A sum of squares for the transverse-field Ising model on a star with six arms

Each site has a spin ½ with Pauli matrices X, Y, Z, and a string is a product of these. Enclose the lowest eigenvalue E₀ of
  (a) H = 2Z₁Z₂ + 2Z₁Z₃ + 2Z₁Z₄ + 2Z₁Z₅ + 2Z₁Z₆ + 2Z₁Z₇ − X₁ − X₂ − X₃ − X₄ − X₅ − X₆ − X₇
  (b) H = −Z₁Z₂ − Z₁Z₃ + 3Z₁Z₄ − Z₁Z₅ − Z₁Z₆ − Z₁Z₇ − 5X₁ − 5X₂ − 5X₃ − 2X₄ − 5X₅ − 5X₆ − 5X₇
  (c) H = 2Z₁Z₂ + 2Z₁Z₃ + 2Z₁Z₄ + 2Z₁Z₅ + 2Z₁Z₆ + 2Z₁Z₇ − 2X₁ − X₂ − X₃ − X₄ − X₅ − X₆ − X₇

Bounds are rounded outwards (lower ones down, upper ones up). Unless stated otherwise, percentages come from the rounded numbers as printed.

(a) Giving each term its own lowest eigenvalue, E₀ ≥ −19. The aim is to write the energy as a constant plus squares A†A, whose means cannot be negative. H is unchanged by the site permutations (2 3 4 5 6 7) and (2 3). Average the ground state over the group that these generate, and write ≃ between operators that then have equal means. Then H ≃ 12Z₁Z₂ − X₁ − 6X₂. In A†A, two strings with real coefficients leave a cross term only if they commute, and a relative factor i reverses that. Take
  A₁ = 1 − 2X₁ + 2iY₁Z₅
    A₁†A₁ = 9 − 4X₁ + 8Z₁Z₅ ≃ 9 − 4X₁ + 8Z₁Z₂
  A₂ = 5Z₁ + 6Z₃ − 3iY₃
    A₂†A₂ = 70 + 60Z₁Z₃ − 36X₃ ≃ 70 + 60Z₁Z₂ − 36X₂
Let W = 3A₁†A₁ + 2A₂†A₂, and compare it with the energy term by term:
operator | coefficient in W | in 12H
Z₁Z₂ | 3·8 + 2·60 = 144 | 144
X₁ | 3·(−4) = −12 | −12
X₂ | 2·(−36) = −72 | −72
1 | 3·9 + 2·70 = 167 | 0
So 12H ≃ W − 167. As ⟨W⟩ ≥ 0, E₀ ≥ −167/12 ≥ −13.9167.

For an upper bound, take these blocks side by side (unnormalized, with Z = 1 on ↑):
  |↑↑⟩ + 4|↑↓⟩ on sites 1 and 6, with ⟨X₁⟩ = 0, ⟨Z₁⟩ = 1, ⟨X₆⟩ = 8/17, ⟨Z₁Z₆⟩ = −15/17
  |↑⟩ + 4|↓⟩ on site 2, with ⟨X₂⟩ = 8/17, ⟨Z₂⟩ = −15/17
  |↑⟩ + 4|↓⟩ on site 3, with ⟨X₃⟩ = 8/17, ⟨Z₃⟩ = −15/17
  |↑⟩ + 4|↓⟩ on site 4, with ⟨X₄⟩ = 8/17, ⟨Z₄⟩ = −15/17
  |↑⟩ + 4|↓⟩ on site 5, with ⟨X₅⟩ = 8/17, ⟨Z₅⟩ = −15/17
  |↑⟩ + 4|↓⟩ on site 7, with ⟨X₇⟩ = 8/17, ⟨Z₇⟩ = −15/17
A term's mean is the product of its parts' means in the blocks. This gives ⟨H⟩ = 2·(−15/17) + 2·(−15/17) + 2·(−15/17) + 2·(−15/17) + 2·(−15/17) + 2·(−15/17) − 8/17 − 8/17 − 8/17 − 8/17 − 8/17 − 8/17 = −228/17 ≤ −13.4117.

Hence −13.9167 ≤ E₀ ≤ −13.4117, a gap of 3.8% of the trial energy's depth below the spectrum's mean (at 0). Numerically (uncertified) E₀ ≈ −13.4737, so the lower bound has 88% of the slack. Of the unrounded lower bound's slack in the ground state, in shares rounded to add up, the squares in turn hold 84%, 16%.

(b) Term by term, E₀ ≥ −40. H is unchanged by the site permutations (2 3 5 6 7) and (2 3). Average the ground state over the group that these generate, and write ≃ between operators that then have equal means. Then H ≃ −5Z₁Z₂ + 3Z₁Z₄ − 5X₁ − 25X₂ − 2X₄. Take
  A₁ = 8 + 3Z₁Z₄ − 5X₁ − 2X₄
    A₁² = 102 + 48Z₁Z₄ − 80X₁ − 32X₄ + 20X₁X₄
  A₂ = Z₁ − 5Z₇ + 5iY₇
    A₂†A₂ = 51 − 10Z₁Z₇ − 50X₇ ≃ 51 − 10Z₁Z₂ − 50X₂
Let W = A₁² + 8A₂†A₂:
operator | in W | in 16H
Z₁Z₂ | 8·(−10) = −80 | −80
Z₁Z₄ | 48 | 48
X₁ | −80 | −80
X₂ | 8·(−50) = −400 | −400
X₄ | −32 | −32
X₁X₄ | 20 | 0
1 | 102 + 8·51 = 510 | 0
So 16H ≃ W − 510 − 20X₁X₄. As ⟨W⟩ ≥ 0 and no string's mean exceeds 1 in size, E₀ ≥ (−510 − 20)/16 = −265/8 = −33.125.

For an upper bound, start from the state with X₁ = X₂ = X₃ = X₄ = X₅ = X₆ = X₇ = 1. With c = cos θ and s = sin θ, U = exp(iθG/2) has U†PU = cP + i·sPG if P anticommutes with G. Apply U for
  G = Z₁Y₄, c₁ = 12/13, s₁ = −5/13
Only products of the fixed strings have nonzero means in the starting state, so ⟨Z₁Z₂⟩ = ⟨Z₁Z₃⟩ = ⟨Z₁Z₅⟩ = ⟨Z₁Z₆⟩ = ⟨Z₁Z₇⟩ = 0, ⟨Z₁Z₄⟩ = s₁ = −5/13, ⟨X₁⟩ = ⟨X₄⟩ = c₁ = 12/13, ⟨X₂⟩ = ⟨X₃⟩ = ⟨X₅⟩ = ⟨X₆⟩ = ⟨X₇⟩ = 1. This gives ⟨H⟩ = 3·(−5/13) − 5·(12/13) − 5 − 5 − 2·(12/13) − 5 − 5 − 5 = −424/13 ≤ −32.6153.

Hence −33.125 ≤ E₀ ≤ −32.6153, a gap of 1.6% of the trial energy's depth below the spectrum's mean (at 0). Numerically E₀ ≈ −32.8923, so the upper bound has 54% of the slack. The squares hold 36%, 47%, and the leftover terms 17%.

(c) Term by term, E₀ ≥ −20. H is unchanged by the site permutations (2 3 4 5 6 7) and (2 3). Average the ground state over the group that these generate, and write ≃ between operators that then have equal means. Then H ≃ 12Z₁Z₂ − 2X₁ − 6X₂. Take
  A₁ = 1 − 6X₁ + 3iZ₁Y₂ + 6iY₁Z₇
    A₁†A₁ = 82 − 12X₁ − 36Y₁Y₂ + 72Z₁Z₇ ≃ 82 − 12X₁ − 36Y₁Y₂ + 72Z₁Z₂
  A₂ = 5Z₁ + 6Z₃ − iY₁ − 3iY₃
    A₂†A₂ = 71 + 60Z₁Z₃ − 10X₁ − 36X₃ + 6Y₁Y₃ ≃ 71 + 60Z₁Z₂ − 10X₁ − 36X₂ + 6Y₁Y₂
Let W = A₁†A₁ + 6A₂†A₂:
operator | in W | in 36H
Z₁Z₂ | 72 + 6·60 = 432 | 432
X₁ | −12 + 6·(−10) = −72 | −72
X₂ | 6·(−36) = −216 | −216
Y₁Y₂ | −36 + 6·6 = 0 | 0
1 | 82 + 6·71 = 508 | 0
So 36H ≃ W − 508. Thus E₀ ≥ −127/9 ≥ −14.1112.

For an upper bound, take these blocks side by side:
  |↑⟩ + 7|↓⟩ on site 1, with ⟨X₁⟩ = 7/25, ⟨Z₁⟩ = −24/25
  4|↑⟩ + |↓⟩ on site 2, with ⟨X₂⟩ = 8/17, ⟨Z₂⟩ = 15/17
  4|↑⟩ + |↓⟩ on site 3, with ⟨X₃⟩ = 8/17, ⟨Z₃⟩ = 15/17
  4|↑⟩ + |↓⟩ on site 4, with ⟨X₄⟩ = 8/17, ⟨Z₄⟩ = 15/17
  4|↑⟩ + |↓⟩ on site 5, with ⟨X₅⟩ = 8/17, ⟨Z₅⟩ = 15/17
  4|↑⟩ + |↓⟩ on site 6, with ⟨X₆⟩ = 8/17, ⟨Z₆⟩ = 15/17
  4|↑⟩ + |↓⟩ on site 7, with ⟨X₇⟩ = 8/17, ⟨Z₇⟩ = 15/17
This gives ⟨H⟩ = 2·(−24/25)·(15/17) + 2·(−24/25)·(15/17) + 2·(−24/25)·(15/17) + 2·(−24/25)·(15/17) + 2·(−24/25)·(15/17) + 2·(−24/25)·(15/17) − 2·(7/25) − 8/17 − 8/17 − 8/17 − 8/17 − 8/17 − 8/17 = −5758/425 ≤ −13.5482.

Hence −14.1112 ≤ E₀ ≤ −13.5482, a gap of 4.2% of the trial energy's depth below the spectrum's mean (at 0). Numerically E₀ ≈ −13.6291, so the lower bound has 86% of the slack. The squares hold 91%, 9%.